Thermal correlation of the spin-½ Heisenberg antiferromagnet on the CdSO₄ net with two types of bond at T = 12

The infinite CdSO₄ net has sites A and B in each cell (x,y,z). With a bare letter meaning cell 0, the bonds of type 1 are the translates of A–A(0,1,0), A–B and A–B(0,0,−1); those of type 2 are the translates of B–B(1,0,0). Each site has Pauli matrices σ = (X, Y, Z), and H is the sum of σᵢ·σⱼ over bonds of type 1 and (1/2) σᵢ·σⱼ over bonds of type 2. Bound ⟨Z₁Z₂⟩, where spin 1 is on A and spin 2 is on A(0,1,0), in any equilibrium state at temperature T = 12 that has all of H's symmetries.

Bounds are rounded outwards (lower ones down, upper ones up), unless marked "about". Gaps come from the printed numbers.

In equilibrium no local operator a can lower the free energy, which gives the energy–entropy balance ⟨a†[H,a]⟩/T ≥ ⟨a†a⟩ ln(⟨a†a⟩/⟨aa†⟩). The right side is convex, and so at least its tangent (1 + t)⟨a†a⟩ − c⟨aa†⟩ whenever c ≥ eᵗ.

Number the nearby sites 3 = A(0,−1,0), 4 = B, 5 = B(0,0,−1), 6 = A(0,2,0), 7 = B(0,1,0), 8 = B(0,1,−1). Then [H, Z₁] = −2iY₁X₂ − 2iY₁X₃ + 2iX₁Y₂ + 2iX₁Y₃ − 2iY₁X₄ + 2iX₁Y₄ − 2iY₁X₅ + 2iX₁Y₅, and so on. Symmetry, with complex conjugation, reduces the averages needed below to m₁ = ⟨Z₁Z₂⟩, m₂ = ⟨Z₁Z₄⟩, m₃ = ⟨Z₂Z₃⟩ and m₄ = ⟨Z₂Z₄⟩. Each inequality is scaled to whole numbers.

For a lower bound:
a = X₂ − X₁ − iY₁Z₂ + iZ₁Y₂ has ⟨a†a⟩ = 4 − 12m₁, ⟨aa†⟩ = 4 + 4m₁ and ⟨a†[H,a]⟩ = 16 − 72m₁ − 48m₂ + 24m₃ + 48m₄, and with t = 1, c = 11/4 gives 13 + 87m₁ − 12m₂ + 6m₃ + 12m₄ ≥ 0.
The positive operator (1 − X₂X₄)(1 − Y₂Y₄) gives 1 − 3m₄ ≥ 0.
The positive operator (1 − X₂X₃)(1 − Y₂Y₃) gives 1 − 3m₃ ≥ 0.
Added with weights 1, 4, 2, these make 19 + 87m₁ − 12m₂ ≥ 0. As no m exceeds 1 in size, m₁ ≥ −31/87, about −0.356.

For an upper bound:
a = X₂ − X₁ + iY₁Z₂ − iZ₁Y₂ has ⟨a†a⟩ = 4 + 4m₁, ⟨aa†⟩ = 4 − 12m₁ and ⟨a†[H,a]⟩ = −16 − 40m₁ − 48m₂ − 8m₃ − 16m₄, and with t = 1/2, c = 5/3 gives −1 − 44m₁ − 6m₂ − m₃ − 2m₄ ≥ 0.
The positive operator (1 + X₂X₄)(1 + X₁X₄) gives 1 + m₁ + m₂ + m₄ ≥ 0.
Added with weights 1, 2, these make 1 − 42m₁ − 4m₂ − m₃ ≥ 0. As no m exceeds 1 in size, m₁ ≤ 1/7.

Imposing this for every a on k connected sites, at 12 equally spaced t up to ±0.6875, with stationarity and positive density matrices on k + 1 sites, is a semidefinite program. Gaps are relative to the size of a 14-site cluster's uncertified −0.087.
k | shapes of k sites | unknown averages | m₁ ≥ | m₁ ≤ | gap | time
1 | 2 | 3 | −1.000 | 0.334 | 1533% | 0.1 s
2 | 3 | 9 | −0.236 | −0.022 | 246% | 0.3 s
3 | 6 | 81 | −0.143 | −0.051 | 106% | 4 s

At k = 3, the range is [−0.667, 0.334] without the balance inequalities, [−0.367, −0.042] with only the negative t, [−0.143, −0.045] with only the positive t, and [−0.144, −0.050] with four t up to ±0.5625. Leaving out stationarity changes neither end by as much as 0.001. At other temperatures, with the t spaced to suit, it is [−0.024, −0.019] at T = 48, [−0.054, −0.034] at T = 24, [−0.393, −0.028] at T = 6 and [−0.613, 0.073] at T = 3.